Glauber dynamics of a lattice gas on the anisotropic honeycomb lattice

Every site of the anisotropic honeycomb lattice (each site has 2 zigzag bonds and 1 vertical bond) has a particle (●) or none (○). A configuration's weight has a factor 3 per zigzag bond with both ends occupied, 1/4 per vertical bond with both ends occupied and 1/5 per particle. At rate 1 each site is redrawn given the rest. Bound the generator's least nonzero decay rate Δ, for all large periodic systems whose sides are multiples of 6 cells.

All bounds and ranges are rounded outwards (lower limits down, upper ones up). The percentage width comes from the printed bounds.

Dobrushin's bound. A one-site difference between two coupled copies heals at rate 1. It spreads to a neighbour no faster than its influence, the total variation by which it changes that neighbour's law. So Δ ≥ 1 − Σ influence. Throughout, outside neighbours are treated as independent, even if shared or adjacent, which only adds cases. A site's law, as one neighbour (the partner) changes, with one row for each value of its odds:
other neighbours | odds ●:○ without the partner | P(●) if the partner is ●, ○ | influence
zigzag bond:
zigzag ●, vertical ● | 3:20 | 9/29, 3/23 | 120/667
zigzag ●, vertical ○ | 3:5 | 9/14, 3/8 | 15/56
zigzag ○, vertical ● | 1:20 | 3/23, 1/21 | 40/483
zigzag ○, vertical ○ | 1:5 | 3/8, 1/6 | 5/24
vertical bond:
zigzag ●● | 9:5 | 9/29, 9/14 | 135/406
zigzag ●○ | 3:5 | 3/23, 3/8 | 45/184
zigzag ○○ | 1:5 | 1/21, 1/6 | 5/42
Here 1 − (2·15/56 + 1·135/406) gives Δ ≥ 107/812.

Pairs. Minus the generator is a sum H of projectors hₓ = 1 − (conditional average over site x), which commute unless adjacent, so H² ≥ H + Σ{h,h′} over bonds. Also {h,h′} ≥ −c(h + h′), with c the two sites' maximal correlation given the rest. The largest distinct values:
bond | their odds without each other | joint weights | c²
zigzag | 3:5, 3:5 | [[27,15], [15,25]] | 450²/(42·40·42·40) = 225/3136
vertical | 9:5, 9:5 | [[81,180], [180,100]] | 24300²/(261·280·261·280) = 18225/164836
So the largest c on each bond equals the largest influence, and this gains nothing on Dobrushin.

The coefficient of h may depend on the other sites, which h leaves alone. An exact check shows {h,h′} + ah + a′h′ ≥ 0 with these a, listed by the site's odds without its partner, for partner ●, ○:
zigzag bond: 3:20 → 0.11, 0.25; 3:5 → 0.22, 0.33; 1:20 → 0, 0.21; 1:5 → 0.14, 0.28
vertical bond: 9:5 → 0.45, 0.24; 3:5 → 0.43, 0.21; 1:5 → 0.25, 0.12
Over its bonds, a site's a add up to 2·0.11 + 0.45 = 0.67 amid zigzag ●●, vertical ●; 2·0.22 + 0.24 = 0.68 amid zigzag ●●, vertical ○; 0.25 + 0 + 0.43 = 0.68 amid zigzag ●○, vertical ●; 0.33 + 0.14 + 0.21 = 0.68 amid zigzag ●○, vertical ○; 2·0.21 + 0.25 = 0.67 amid zigzag ○○, vertical ●; 2·0.28 + 0.12 = 0.68 amid zigzag ○○, vertical ○. The largest possible sum is 0.68, so Δ ≥ 0.32.

Clusters. A semidefinite program shares the products in H² among the bonds and the connected sets of k sites, so that each set's Σb{h,h′} + Σah is ≥ 0 for every boundary. Then Δ ≥ 1 − Σa, summed over the sets that contain a site.
k | shapes | boundary cases | Δ ≥ (each a constant) | Δ ≥ (each a depends on the neighbours) | unknowns in the latter | seconds
2 | 2 | 16 | 0.131 | 0.336 | 14 | 0.02
3 | 2 | 60 | 0.203 | 0.374 | 55 | 0.09
4 | 5 | 187 | 0.292 | 0.410 | 132 | 1
5 | 8 | 698 | 0.324 | 0.413 | 345 | 31
Without the positive products of non-neighbours, k = 5 gives 0.357.

Upper bound. Δ ≤ ⟨H²⟩/⟨H⟩ for any test function. Take Σεₓuₓ, with u = 1, 0 on ●, ○ and ε changing sign across vertical bonds only. With dₓ = hₓuₓ, the ratio is 1 + 2Σ_bonds Re(ε*ε′)⟨dd′⟩/Σ_sites |ε|²⟨d²⟩. Each average lies between its extremes over all boundary conditions of a surrounding patch:
patch | ⟨d²⟩ | ⟨dd′⟩ zigzag | ⟨dd′⟩ vertical | Δ ≤
6 sites (0.01 s) | 0.096 to 0.185 | −0.0411 to −0.0136 | 0.0177 to 0.0384 | 0.758
10 sites (0.01 s) | 0.128 to 0.171 | −0.0381 to −0.0194 | 0.019 to 0.0317 | 0.662
14 sites (0.02 s) | 0.142 to 0.167 | −0.0351 to −0.0259 | 0.022 to 0.0282 | 0.559
20 sites (0.3 s) | 0.148 to 0.161 | −0.0337 to −0.0283 | 0.0239 to 0.0273 | 0.500
Per cell, the last is 1 + (−4·0.0283 − 2·0.0239)/(2·0.161). So 0.413 ≤ Δ ≤ 0.500, a width of 17% of the upper bound.